Heat-bath dynamics of the paths of a 3-state Markov chain

A doubly infinite sequence of the letters a, b, c is a stationary Markov chain, whose transition matrix is [[2,2,1], [3,1,1], [2,1,2]]/5. At rate 1 each site is redrawn given all the others. Bound the generator's gap Δ in equilibrium.

All bounds are rounded outwards (lower ones down, upper ones up). The percentage width comes from the printed bounds, as does the percentage after “at least”, which is rounded down.

Minus the generator is H = Σhᵢ, with projectors hᵢ = 1 − (conditional average over site i). In each context, with a dot for that site, the odds of a:b:c are
2:3:1 in a·a
4:2:1 in a·b
1:1:1 in a·c
6:3:2 in b·a
6:1:1 in b·b
3:1:2 in b·c
4:3:4 in c·a
4:1:2 in c·b
2:1:4 in c·c

Path coupling gives Δ ≥ κ if a one-site difference between two copies always heals faster, by κ, than it spreads. The difference heals at rate 1, and spreads at the total variation by which it shifts a neighbour's law. When the site beyond is a, b, c, that is:
difference | left | right | worst total
a/b | 5/21, 9/44, 16/77 | 5/22, 5/28, 1/6 | 215/462
a/c | 1/6, 5/33, 16/77 | 5/22, 1/7, 5/21 | 103/231
b/c | 5/21, 1/4, 2/7 | 2/11, 5/28, 5/21 | 11/21
So κ = 1 − 11/21 = 10/21.

On 2 free sites (in parentheses) between fixed ones, the slowest blocks of H are
c(aa,ab,ac,ba,bb,bc,ca,cb,cc)a: [[602,−231,−77,−126,0,0,−168,0,0], [−154,429,−77,0,−66,0,0,−132,0], [−154,−231,715,0,0,−66,0,0,−264], [−168,0,0,546,−126,−84,−168,0,0], [0,−264,0,−252,732,−84,0,−132,0], [0,0,−132,−252,−126,774,0,0,−264], [−168,0,0,−126,0,0,588,−126,−168], [0,−264,0,0,−66,0,−168,666,−168], [0,0,−132,0,0,−66,−168,−126,492]]/462, eigenvalues 0, 0.753, 0.842, 1.16, 1.25, …
c(aa,ab,ac,ba,bb,bc,ca,cb,cc)c: [[602,−154,−154,−126,0,0,−168,0,0], [−154,506,−154,0,−66,0,0,−132,0], [−154,−154,638,0,0,−66,0,0,−264], [−168,0,0,567,−77,−154,−168,0,0], [0,−264,0,−231,781,−154,0,−132,0], [0,0,−132,−231,−77,704,0,0,−264], [−168,0,0,−126,0,0,624,−66,−264], [0,−264,0,0,−66,0,−132,726,−264], [0,0,−132,0,0,−66,−132,−66,396]]/462, eigenvalues 0, 0.750, 0.846, 1.15, 1.25, …

A short certificate, checked exactly, is M = {h₁,h₂} + ΣᵢΣ_P aᵢ(P) Pᵢ ≥ 0, where h = ΣP, with one projector P for each context:
context | a₁, a₂ | 1 − Σa
a·a, b·a, b·b, c·c | 0.2, 0.26 | 0.54
a·b | 0.28, 0.18 | 0.54
a·c | 0.15, 0.31 | 0.54
b·c | 0.3, 0.16 | 0.54
c·a | 0.25, 0.21 | 0.54
c·b | 0.34, 0.12 | 0.54
The anticommutators have total weight 1 at distance 1, as in H², and farther terms commute and have products ≥ 0. So the translates of M add up to at most H² − 0.54H, and Δ ≥ 0.54.

The transfer matrix on a, b, c is [[2,2,1], [3,1,1], [2,1,2]]/5. From (5x + 1)(5x − 1)(x − 1) = 0 its top eigenvalue is 1, with left vector (11, 7, 6) and right (1, 1, 1). So P(aa) = 11/60, P(ab) = 11/60, P(ac) = 11/120, P(ba) = 7/40, P(bb) = 7/120, P(bc) = 7/120, P(ca) = 1/10, P(cb) = 1/20, P(cc) = 1/10.

Upper bounds. A test function Σₓe^(ikx)uₓ gives Δ ≤ f/S, its Dirichlet form over its variance, per site. Below, [w] is 1 where the string w occurs and 0 elsewhere. For u = [c] at k = 0, f sums probability × rate × |change|² over one direction of each move that contributes: a(c→a)a 11/300 × 1/3 × 1; a(c→a)b 11/600 × 4/7 × 1; a(c→a)c 11/300 × 1/3 × 1; a(c→b)a 11/300 × 1/2 × 1; a(c→b)b 11/600 × 2/7 × 1; a(c→b)c 11/300 × 1/3 × 1; b(c→a)a 7/300 × 6/11 × 1; b(c→a)b 7/600 × 3/4 × 1; b(c→a)c 7/300 × 1/2 × 1; b(c→b)a 7/300 × 3/11 × 1; b(c→b)b 7/600 × 1/8 × 1; b(c→b)c 7/300 × 1/6 × 1; c(c→a)a 1/25 × 4/11 × 1; c(c→a)b 1/50 × 4/7 × 1; c(c→a)c 1/25 × 2/7 × 1; c(c→b)a 1/25 × 3/11 × 1; c(c→b)b 1/50 × 1/7 × 1; c(c→b)c 1/25 × 1/7 × 1. S is the Fourier sum of the covariances at all distances. The best few distinct bounds from each length of string, with k the best multiple of π/2 or π/3 for each u:
u | mean | covariance at distance 0, 1, … | k | S | f | Δ ≤
[a] | 11/24 | 143/576, −77/2880, 143/14400 | π | 187/576 | 2111/9240 | 0.704
[b] | 7/24 | 119/576, −77/2880, 119/14400 | π | 161/576 | 0.190 | 0.680
[c] | 1/4 | 3/16, 3/80, 3/400 | 0 | 9/32 | 0.1725 | 0.614
[a] − [b] | 1/6 | 13/18, −13/90, 13/450 | π | 13/12 | 0.6644 | 0.614
[ab] | 11/60 | 539/3600, −121/3600, 187/18000 | π | 869/3600 | 769/3600 | 769/869
[ba] | 7/40 | 231/1600, −49/1600, 91/8000 | π | 371/1600 | 57/275 | 0.894
[aba] | 11/100 | 979/10000, −121/10000, 143/10000 | π | 0.15510 | 0.14984 | 0.967
[bab] | 7/100 | 651/10000, −49/10000, 119/10000 | π | 0.103 | 0.116 | 1.13
Optimizing u on 2, 3, 4, 5 sites (6, 18, 54, 162 parameters, 0.2 s) gives Δ ≤ 0.6120, 0.61117, 0.61112, 0.61111 at k = 0.

Lower bounds. Let εₘ be the least nonzero level of m consecutive terms with the worst fixed boundary. Terms more than 1 apart commute, so their products are ≥ 0, and ‖h‖ ≤ 1. Squaring the block and adding its translates, as Knabe did, then gives Δ ≥ (mεₘ − 1)/(m − 1). Gosset and Mozgunov's weights j(m + 1 − j) on the terms give (35/32)(ε₅ − 1/7) at m = 5. More flexibly, a semidefinite program makes Σᵢⱼhᵢhⱼ/(m − |i − j|) − γΣhᵢ/m + Y⊗1 − 1⊗Y ≥ 0 on the block, where Y acts on the excited states of m − 1 terms, within each class of strings that they connect. Over all translates Y cancels and only distant products are missing, so H² ≥ γH and Δ ≥ γ.
m | largest matrix | εₘ ≥ | that boundary | Knabe | Gosset–Mozgunov | unknowns in Y | γ | seconds
2 | 9 | 0.7503 | c…c | 0.5006 | 0.5006 | 27 | 0.591 | 0.05
3 | 27 | 0.6844 | c…c | 0.5266 | 0.533 | 324 | 0.6083 | 0.2
4 | 81 | 0.6561 | c…c | 0.541 | 0.542 | 3159 | 0.61071 | 10
5 | 243 | 0.6425 | c…c | 0.553 | 0.546 | – | not run | 0.3

What mattered at m = 3. Each version of that inequality is limited by a worst block state (uncertified), whose products at distance 0, 1, … add up to about the best γ, in units of its energy. With Y = 0 it has 27, 50, 23% of its energy on successive terms, whereas Y forces equal shares.
version | % of its energy in the leading contexts | products by distance | γ
Y = 0 | c·c: 28, c·a: 19, a·c: 19, c·b: 11, the rest: 23 | 1.000, −0.474, 0.001 | 0.527
no products beyond distance 1 | a·c: 16, c·c: 15, c·a: 15, a·a: 15, the rest: 39 | 1.000, −0.406 | 0.593
full | a·a: 18, c·a: 15, a·c: 14, c·c: 12, the rest: 41 | 1.000, −0.394, 0.002 | 0.6083

So 0.61071 ≤ Δ ≤ 0.61111, a width of 0.065% of the upper bound. The level ε₅ exceeds Δ by at least 5.1%.